Excited levels of a charge screened by a Gaussian cloud, bounded by tangent power laws

In the continuum in three dimensions, H = −½∇² + V(r) in atomic units, with V(r) = −erfc(0.005r)/r. A level (n,ℓ) has n radial nodes and angular momentum ℓ. Bound (0,5), (1,4), (0,6), (2,3), (4,0), (1,5), (0,8), (6,0) and (8,1), with errors relative to each level's binding energy.

Bounds are rounded outwards (lower ones down, upper ones up). Errors and gaps come from the printed numbers.

Here V′ = (0.01e^(−0.000025r²)/√π + erfc(0.005r)/r)/r is positive, and V″ = (−0.02/(√π r²) − 0.0000005/√π)e^(−0.000025r²) − 2 erfc(0.005r)/r³. If V is a convex function of h(r), each tangent c + a h lies below V and bounds every level from below, by min–max. Concavity gives upper bounds. Any contact radius t is valid. The tables round the best t, and give the tangent's a and c, the level in the potential a h, and the bound that results. Errors are measured from the middle of the node count's intervals, in the last table.

For h = −1/r, rV″ + 2V′ = −0.0000005r e^(−0.000025r²)/√π is negative, so V is concave in h. Then a = 0.01t e^(−0.000025t²)/√π + erfc(0.005t) and c = 0.01e^(−0.000025t²)/√π. The Coulomb levels give E ≤ c − 0.5a²/N², with N = n + ℓ + 1. This is best where t³V′ = 0.01t²e^(−0.000025t²)/√π + t erfc(0.005t) equals N².
level | N | t | a | c | level of a h | upper | error
(0,5) | 6 | 36 | 0.995697 | 0.0054620 | −0.0137696 | −0.008307 | 0.20%
(1,4) | 6 | 36 | 0.995697 | 0.0054620 | −0.0137696 | −0.008307 | 0.49%
(0,6) | 7 | 50 | 0.988677 | 0.0053001 | −0.0099743 | −0.004674 | 0.52%
(2,3) | 6 | 36 | 0.995697 | 0.0054620 | −0.0137696 | −0.008307 | 0.72%
(4,0) | 5 | 25 | 0.998544 | 0.0055544 | −0.0199418 | −0.014387 | 0.31%
(1,5) | 7 | 50 | 0.988677 | 0.0053001 | −0.0099743 | −0.004674 | 1.4%
(0,8) | 9 | 86 | 0.946408 | 0.0046895 | −0.0055289 | −0.000839 | 5.8%
(6,0) | 7 | 50 | 0.98868 | 0.005300 | −0.009974 | −0.00467 | 3.4%
No tangent was found that puts (8,1) appreciably below the threshold.

From below, V ≥ −1/r gives E ≥ −0.5/N²: −0.01389 for (0,5), −0.01389 for (1,4), −0.01021 for (0,6), −0.01389 for (2,3), −0.0200 for (4,0), −0.01021 for (1,5), −0.00618 for (0,8), −0.01021 for (6,0) and −0.00500 for (8,1).

A validated node count gives the true levels. They are shown with the gap between the best bounds above (or the threshold, for want of an upper one), the uncertified mean radius, and the local power 1 + rV″/V′ there:
level | E between | envelope gap | ⟨r⟩ | power
(0,5) | −0.0083233 and −0.0083232 | 67% | 39.2 | −1.02
(1,4) | −0.0083479 and −0.0083478 | 67% | 44.3 | −1.02
(0,6) | −0.0046987 and −0.0046986 | 118% | 53.3 | −1.04
(2,3) | −0.0083675 and −0.0083674 | 67% | 48.4 | −1.03
(4,0) | −0.0144313 and −0.0144312 | 39% | 37.6 | −1.01
(1,5) | −0.0047382 and −0.0047381 | 117% | 59.6 | −1.06
(0,8) | −0.0008905 and −0.0008904 | 600% | 91.7 | −1.19
(6,0) | −0.004835 and −0.004834 | 115% | 75.0 | −1.11
(8,1) | −0.0004176 and −0.0004175 | 1200% | 181 | −2.13

Of the eight steps between these levels in order of energy, the envelopes prove (4,0) < (2,3). Concavity in −1/r itself (Baumgartner–Grosse–Martin) puts (1,4) below (0,5), (2,3) below (1,4) and (1,5) below (0,6), in fact by 0.000025, 0.000020 and 0.000040.